8 particles with the Gaussian core exp(−4r²) in a periodic 2D cell

8 identical classical particles lie in a periodic cell of area 8, which is a 1 : √2 rectangle. They and their images interact by v(r) = exp(−4r²). Enclose e₀, the least value of the energy per particle e.

Bounds, including those on the frustration, are rounded outwards (lower ones down, upper ones up). Gaps come from the printed bounds.

The edges are 2.378, 3.364, and the wave exp(2πik·x) with indices (n₁ n₂) has k² = q/11.314, where q = 2n₁² + n₂². Take Ewald's split v = s + w with s = v and w = 0, as this Gaussian is narrow, and let a hat denote the Fourier transform. Then e = b + ½ Σ s(r) + ½ Σ m ŵ(k). The first sum is over a particle's partners and images, averaged over particles, and the second over k ≠ 0, with m = |Σ exp(2πik·x)|²/64. The constant is b = [ŵ(0) − w(0)]/2 = 0. Both sums are nonnegative, so e₀ ≥ 0.

A Bravais lattice fits if its reciprocal basis has integer indices with determinant ±8. The best found are:
basis | q | first three r (partners) | ½ Σ s | e, at most
(2 2) (2 −2) | 12, 12 | 1.03 (4), 1.189 (2), 1.682 (2) | 0.0322453221 | 0.032245323
(1 3) (2 −2) | 11, 12 | 0.986 (2), 1.03 (2), 1.296 (2) | 0.036115 | 0.03612
(2 1) (0 4) | 9, 16 | 0.892 (2), 1.189 (2), 1.226 (2) | 0.0475 | 0.0475
(2 0) (1 4) | 8, 18 | 0.841 (2), 1.261 (4), 1.682 (2) | 0.0626 | 0.0626
None of 304 numerical descents beats the first.

Following Delsarte and Yudin, move a function g(x) = Σ g_k cos(2πk·x)/8 from the first sum to the second. Both stay nonnegative if g lies below s summed over images and g_k ≥ −ŵ(k), and the bound rises by [g₀ − g(0)]/2. Linear programs find g, and Taylor bounds on boxes prove the inequality. Gaps are relative to the 0.0322 between b and the upper bound. The relaxed (dual) optimum can give an unused wave an impossible m ≤ −0.002, and the first with k² < 5.5 is named.
q up to | waves | lower bound | gap | violated | seconds
3 | 8 | 0.0136 | 58% | m(0 2) = −0.48 | 0.2
6 | 14 | 0.032073 | 0.54% | m(2 0) = −0.51 | 0.2 (second of two passes)
12 | 30 | 0.0322009 | 0.14% | m(1 4) = −0.016 | 0.2
25 | 56 | 0.03223598 | 0.029% | m(1 5) = −0.012 | 0.3
38 | 88 | 0.032245255 | 0.00021% | – | 0.05 (second of two passes)
So 0.032245255 ≤ e₀ ≤ 0.032245323. The smallest gaps also reflect the solver's tolerance, which tightens from row to row.

Some waves of the best certificate, with m averaged over those related by symmetry (uncertified; 0 means zero within the solvers' tolerance):
indices | number | q | k | g_k | m, relaxed | m, trial
(0 1) | 2 | 1 | 0.297 | 0.192 | 0 | 0
(1 0) | 2 | 2 | 0.420 | 0.138 | 0 | 0
(1 1) | 4 | 3 | 0.515 | 0.0896 | 0 | 0
(0 2) | 2 | 4 | 0.595 | 0.0662 | 0 | 0
(1 2) | 4 | 6 | 0.728 | 0.0195 | 0 | 0
(2 0) | 2 | 8 | 0.841 | 0.0014 | 0 | 0
(0 3) | 2 | 9 | 0.892 | 4.5×10⁻⁶ | 0 | 0
(2 1) | 4 | 9 | 0.892 | 5.7×10⁻⁶ | 0 | 0
(1 3) | 4 | 11 | 0.986 | 1.7×10⁻⁶ | 0 | 0
(2 2) | 4 | 12 | 1.030 | 0 | 1 | 1
(0 4) | 2 | 16 | 1.189 | 0 | 1 | 1
(2 3) | 4 | 17 | 1.226 | 3.9×10⁻⁵ | 0 | 0
(1 4) | 4 | 18 | 1.261 | 0.0024 | 0 | 0
(3 0) | 2 | 18 | 1.261 | 3.4×10⁻⁶ | 0 | 0
(3 1) | 4 | 19 | 1.296 | 8.9×10⁻⁷ | 0 | 0

The infinite triangular crystal has e = 0.029596724. This cell provably frustrates it, by between 0.00264 and 0.00265 per particle.